Ground-state bootstrap of a Kerr oscillator with four-photon driving

A bosonic mode a has, with no cut-off on the number of quanta,
  H = a†²a² − 3a†a − 0.1(a†⁴ + a⁴) − 0.1(a†³a + a†a³).
Bound its lowest eigenvalue E₀ on both sides.

Bounds, including derived ones, are rounded outwards (lower ones down, upper ones up). Widths and growth factors come from the printed numbers, and keep two significant digits.

Means are taken in a ground state, averaged over a → −a and complex conjugation, so they are real. The equation of motion is
  [a, H] = −0.4a†³ − 0.3a†²a + 2a†a² − 0.1a³ − 3a
For y(m, n) = ⟨a†ᵐaⁿ⟩, stationarity is the recursion
  0.4n y(m + 3, n − 1) − 0.1(m − 3n) y(m + 2, n) + 2(m − n) y(m + 1, n + 1) − 0.1(3m − n) y(m, n + 2) − 0.4m y(m − 1, n + 3) + 0.6n(n − 1) y(m + 2, n − 2) + 0.3n(n − 1) y(m + 1, n − 1) + (m − n)(m + n − 4) y(m, n) − 0.3m(m − 1) y(m − 1, n + 1) − 0.6m(m − 1) y(m − 2, n + 2) + 0.4n(n − 2)(n − 1) y(m + 1, n − 3) + 0.1n(n − 2)(n − 1) y(m, n − 2) − 0.1m(m − 2)(m − 1) y(m − 2, n) − 0.4m(m − 2)(m − 1) y(m − 3, n + 1) + 0.1n(n − 3)(n − 2)(n − 1) y(m, n − 4) − 0.1m(m − 3)(m − 2)(m − 1) y(m − 4, n) = 0
Some of its first cases, as ⟨[O, H]⟩ = 0, are
  O = a²: −0.2⟨a⁴⟩ + 3.2⟨a†a³⟩ − 0.6⟨a†²a²⟩ − 5.2⟨a²⟩ − 0.6⟨a†a⟩ = 0
  O = a†a³: 0.4⟨a⁶⟩ + 2.8⟨a†²a⁴⟩ − 0.8⟨a†³a³⟩ − 3.6⟨a†a³⟩ − 1.8⟨a†²a²⟩ − 2.4⟨a²⟩ − 0.6⟨a†a⟩ = 0
  O = a⁴: −0.4⟨a⁶⟩ + 8⟨a†a⁵⟩ − 1.2⟨a†²a⁴⟩ − 1.6⟨a†³a³⟩ − 3.6⟨a†a³⟩ − 7.2⟨a†²a²⟩ − 2.4⟨a²⟩ − 9.6⟨a†a⟩ − 2.4 = 0
  O = a†a⁵: 0.4⟨a⁸⟩ − 0.2⟨a†a⁷⟩ + 8⟨a†²a⁶⟩ − 1.4⟨a†³a⁵⟩ − 2⟨a†⁴a⁴⟩ + 8⟨a†a⁵⟩ − 6⟨a†²a⁴⟩ − 12⟨a†³a³⟩ − 6⟨a†a³⟩ − 24⟨a†²a²⟩ − 12⟨a†a⟩ = 0
No operator lowers the ground energy, so ⟨O†[H, O]⟩ ≥ 0:
  O = a: 0.4⟨a⁴⟩ + 0.4⟨a†a³⟩ − 2⟨a†²a²⟩ + 3⟨a†a⟩ ≥ 0
  O = a†: −0.4⟨a⁴⟩ − 0.4⟨a†a³⟩ + 2⟨a†²a²⟩ − 0.6⟨a²⟩ + ⟨a†a⟩ − 3 ≥ 0
  O = a†a: 1.6⟨a⁴⟩ + 0.4⟨a†a³⟩ ≥ 0
  O = a²: 0.8⟨a†a⁵⟩ + 0.8⟨a†²a⁴⟩ − 4⟨a†³a³⟩ + 1.2⟨a⁴⟩ + 0.6⟨a†a³⟩ + 4⟨a†²a²⟩ ≥ 0
  O = a†²: −0.8⟨a†a⁵⟩ − 0.8⟨a†²a⁴⟩ + 4⟨a†³a³⟩ − 2.8⟨a⁴⟩ − 4.6⟨a†a³⟩ + 20⟨a†²a²⟩ − 4.8⟨a²⟩ + 8⟨a†a⟩ − 8 ≥ 0

For a short certificate, H equals −5.7 + v†Gv, where the positive pivots of G's Gaussian elimination show that it is a sum of squares:
  v = (a², a†a, a†², 1), G = [0.189, 0.02, −0.1, −0.12; 0.02, 0.74, −0.12, −2.012; −0.1, −0.12, 0.071, 0.36; −0.12, −2.012, 0.36, 5.558], pivots ≈ 0.19, 0.74, 0.0019, 0.065
So E₀ ≥ −5.7.

By themselves, squares O†O with O above degree 2 add nothing, since their leading terms can't cancel. They count in the rows that impose both ⟨O†O⟩ ≥ 0 and ⟨O†[H, O]⟩ ≥ 0. The table has the least and greatest ⟨H⟩ that the constraints allow, for all O up to a degree, from exactly checked semidefinite duals. The width between them is relative to 0.816, the best upper bound's gain over the best coherent state, whose energy is about −3.75.

constraints | free moments | lower | upper | width | seconds
squares only | 5 | −5.600 | none | — | 0.02
both, degree 2 | 6 | −5.600 | −1.267 | 5.3 | 0.04
both, degree 3 | 8 | −5.002 | −2.227 | 3.4 | 0.06
both, degree 4 | 10 | −4.582 | −3.360 | 1.5 | 0.08
both, degree 5 | 12 | −4.566260 | −4.5594 | 0.0084 | 0.1
both, degree 6 | 14 | −4.566239051 | −4.5662360 | 3.7×10⁻⁶ | 0.3
both, degree 7 | 16 | −4.566239051 | −4.566239050 | 1.2×10⁻⁹ | 0.6

A trial state with 70 oscillator states gives E₀ ≤ −4.566239050. With constraints left out at degree 5, each bound's distance from the opposite end of the best interval, [−4.566239051, −4.566239050], grows by the factor in brackets:

restriction | lower | upper
O above degree 2 only annihilates | −5.085 (×25000) | −1.267 (×480)
O above degree 2 has at most one creation operator | −4.752 (×8900) | −1.400 (×460)
⟨O†[H, O]⟩ ≥ 0 only to degree 4, stationarity kept | −4.566263 (×1.1) | −4.309 (×38)
⟨O†O⟩ only to degree 4 | −4.56669 (×22) | −4.515 (×7.5)

With ⟨H⟩ at most the trial state's energy, the constraints bound other means, beside uncertified values.

mean of | certified at degree 5 | an optimum with squares only
a†a | [2.31852, 2.31864] | 2.79
a†²a² | [3.99995, 4.00034] | 5.39
a†² + a² | [2.70899, 2.70929] | 1.28

The best coherent state, rounded to a = 1.6, gives E₀ ≤ −3.747. On the Fock states |0⟩, |2⟩, |4⟩, |6⟩, |8⟩,
  H = [0, 0, −0.2√6, 0, 0; 0, −4, −0.4√3, −0.6√10, 0; −0.2√6, −0.4√3, 0, −0.4√30, −0.4√105; 0, −0.6√10, −0.4√30, 12, −1.2√14; 0, 0, −0.4√105, −1.2√14, 32],
and the vector (0.03, 1, 0.29, 0.17, 0.05) gives E₀ ≤ −4.514. The ratio ⟨a†²a²⟩/⟨a†a⟩² is in [0.7440, 0.7442], so the number distribution is narrower than Poisson's.